The order of the low levels of two electrons on four charges 5/4 (centred triangle, R = 1.5 bohr)

Two electrons move in the continuum around fixed point charges: X(2), X(3) and X(4) form an equilateral triangle, at a distance R from X(1) at its centre, where R = 1.5. In atomic units Ĥ = h₁ + h₂ + 1/r₁₂, with h = −∇²/2 − (5/4)/r_X(1) − (5/4)/r_X(2) − (5/4)/r_X(3) − (5/4)/r_X(4). Energies omit the Coulomb energy among the centres, 3·(25/16)/1.5 + 3·(25/16)/2.598 ≈ 4.929. The point group is D3h, with X(1) at (0, 0, 0), X(2) at (1.50, 0, 0), X(3) at (−0.75, 1.30, 0) and X(4) at (−0.75, −1.30, 0). Levels are numbered 1¹A₁′, 2¹A₁′, … in each sector. How much of their order can be proved?

Bounds are rounded outwards (lower ones down, upper ones up). Gaps come from the printed numbers.

The states of h below −0.56 are counted by the eigenvalues above 1 of its Birman–Schwinger kernel. Expanding that in 1540 Sturmians, with a bound on the rest, shows that eigenvalue number 31 is at most 0.97, so there are only 30: 7×a₁′ + 6×e′ + 4×a₂″ + 3×e″ + a₂′. Gaussian orbitals |i⟩ approximate those, and 2×a₁′ + 2×e′ + e″ more allow for correlation. Bounds on their residuals prove h ≥ Σ eᵢ|i⟩⟨i| − 0.56(1 − P), where P projects on all 38. These are the main ones used below, with their radius about the centre of charge, their mean inverse distance from each kind of centre (which shows where they sit) and their e:

orbital | √⟨r²⟩ | ⟨1/r_X(1)⟩ | ⟨1/r_X(2)⟩ | e
1a₁′ | 1.16 | 1.36 | 0.70 | −3.2633
1e′ | 1.73 | 0.69 | 0.77 | −2.3797
1a₂″ | 1.93 | 0.66 | 0.50 | −1.7712
2a₁′ | 2.10 | 0.93 | 0.62 | −1.7667
2e′ | 2.4 | 0.51 | 0.51 | −1.4033
3a₁′ | 2.7 | 0.44 | 0.44 | −1.2407
1e″ | 2.7 | 0.44 | 0.41 | −1.1937
3e′ | 3.5 | 0.39 | 0.37 | −1.0926
2a₂″ | 3.9 | 0.38 | 0.31 | −0.9598
4a₁′ | 3.9 | 0.40 | 0.34 | −0.9502

Without repulsion a configuration has its bare energy, the sum of its e. A state with an electron outside P is only known to lie above −3.2633 − 0.56 = −3.8233, a ceiling on every bound from these orbitals. Bazley's projection restores part of the repulsion: by Cauchy–Schwarz, 1/r₁₂ is at least the operator that is (Q r₁₂ Q)⁻¹ on a set Q of configurations and 0 elsewhere, so that replacement lowers every level. Here Q holds all 1444 products, and the true Ĥ in the same space gives upper bounds (13 s). Each gap is relative to the level's distance below the one-electron ion at −3.262.

level | leading configuration (uncertified) | its bare energy | lower | upper | gap
1¹A₁′ | (1a₁′)² 95% | −3.2633 − 3.2633 = −6.5266 | −5.768 | −5.730 | 1.5%
1³E′ | 1a₁′ 1e′ 98% | −3.2633 − 2.3797 = −5.6430 | −5.146 | −5.136 | 0.53%
1¹E′ | 1a₁′ 1e′ 93% | −3.2633 − 2.3797 = −5.6430 | −4.986 | −4.954 | 1.9%
1³A₂″ | 1a₁′ 1a₂″ 97% | −3.2633 − 1.7712 = −5.0345 | −4.555 | −4.537 | 1.4%
1³A₁′ | 1a₁′ 2a₁′ 97% | −3.2633 − 1.7667 = −5.0300 | −4.554 | −4.541 | 1.0%
1¹A₂″ | 1a₁′ 1a₂″ 92% | −3.2633 − 1.7712 = −5.0345 | −4.479 | −4.440 | 3.3%
2¹A₁′ | 1a₁′ 2a₁′ 79% | −3.2633 − 1.7667 = −5.0300 | −4.438 | −4.390 | 4.3%
1³A₂′ | (1e′)² 98% | −2.3797 − 2.3797 = −4.7594 | −4.337 | −4.329 | 0.75%
2¹E′ | (1e′)² 47% | −2.3797 − 2.3797 = −4.7594 | −4.296 | −4.282 | 1.4%
2³E′ | 1a₁′ 2e′ 95% | −3.2633 − 1.4033 = −4.6666 | −4.239 | −4.225 | 1.5%
3¹A₁′ | 1a₁′ 3a₁′ 63% | −3.2633 − 1.2407 = −4.5040 | −4.162 | −4.148 | 1.6%
3¹E′ | 1a₁′ 2e′ 46% | −3.2633 − 1.4033 = −4.6666 | −4.156 | −4.120 | 4.2%
2³A₁′ | 1a₁′ 3a₁′ 94% | −3.2633 − 1.2407 = −4.5040 | −4.126 | −4.109 | 2.0%
1³E″ | 1a₁′ 1e″ 94% | −3.2633 − 1.1937 = −4.4570 | −4.080 | −4.067 | 1.6%
1¹E″ | 1a₁′ 1e″ 91% | −3.2633 − 1.1937 = −4.4570 | −4.079 | −4.066 | 1.6%
4¹A₁′ | (1e′)² 46% | −2.3797 − 2.3797 = −4.7594 | −4.055 | −4.005 | 6.7%
3³E′ | 1a₁′ 3e′ 93% | −3.2633 − 1.0926 = −4.3559 | −4.041 | −4.032 | 1.2%
4¹E′ | 1a₁′ 3e′ 85% | −3.2633 − 1.0926 = −4.3559 | −4.020 | −4.000 | 2.7%
2³A₂″ | 1a₁′ 2a₂″ 88% | −3.2633 − 0.9598 = −4.2231 | −3.935 | −3.916 | 2.9%
3³A₁′ | 1a₁′ 4a₁′ 89% | −3.2633 − 0.9502 = −4.2135 | −3.921 | −3.911 | 1.5%
2¹A₂″ | 1a₁′ 2a₂″ 77% | −3.2633 − 0.9598 = −4.2231 | −3.918 | −3.884 | 5.5%
5¹A₁′ | 1a₁′ 4a₁′ 66% | −3.2633 − 0.9502 = −4.2135 | −3.890 | −3.862 | 4.7%

The same calculation puts every other level at −3.824 or above, so exactly 7·1 + 5·2 + 6·3 + 4·6 = 59 states lie lower, counting each level's spin and spatial degeneracy. The proved order is 1¹A₁′ < 1³E′ < 1¹E′ < {1³A₂″, 1³A₁′} < 1¹A₂″ < 2¹A₁′ < 1³A₂′ < 2¹E′ < 2³E′ < {3¹A₁′, 3¹E′, 2³A₁′} < {1³E″, 1¹E″} < {4¹A₁′, 3³E′, 4¹E′} < {2³A₂″, 3³A₁′, 2¹A₂″, 5¹A₁′}, with chains of overlapping enclosures in braces. Within braces, 3¹A₁′ lies below 2³A₁′; 3³E′ lies below 4¹E′; 2³A₂″ and 3³A₁′ lie below 5¹A₁′.

Separate Temple–Lehmann bounds with correlated Gaussians narrow 1¹A₁′ to [−5.73549528, −5.73549350], 1³E′ to [−5.1377148, −5.1377025] and 1¹E′ to [−4.959434, −4.959262].

Where one configuration makes up at least half of both a triplet and a singlet of the same symmetry, the best of these enclosures test Hund's rule. The means are those of the pure configuration in each spin:

configuration | levels | ⟨r₁₂⟩ | ⟨1/r₁₂⟩ | singlet − triplet | lower level
1a₁′ 1e′ | 1³E′, 1¹E′ | 2.18, 1.68 | 0.524, 0.774 | [0.1782685, 0.1784528] | triplet
1a₁′ 1a₂″ | 1³A₂″, 1¹A₂″ | 2.23, 1.94 | 0.522, 0.663 | [0.058, 0.115] | triplet
1a₁′ 2a₁′ | 1³A₁′, 2¹A₁′ | 2.25, 2.11 | 0.513, 0.745 | [0.103, 0.164] | triplet
1a₁′ 3a₁′ | 2³A₁′, 3¹A₁′ | 2.80, 2.78 | 0.415, 0.443 | [−0.053, −0.022] | singlet
1a₁′ 1e″ | 1³E″, 1¹E″ | 2.78, 2.76 | 0.417, 0.442 | [−0.012, 0.014] | undecided
1a₁′ 3e′ | 3³E′, 4¹E′ | 3.47, 3.45 | 0.345, 0.388 | [0.012, 0.041] | triplet
1a₁′ 2a₂″ | 2³A₂″, 2¹A₂″ | 3.78, 3.74 | 0.325, 0.364 | [−0.002, 0.051] | undecided
1a₁′ 4a₁′ | 3³A₁′, 5¹A₁′ | 3.78, 3.76 | 0.323, 0.360 | [0.021, 0.059] | triplet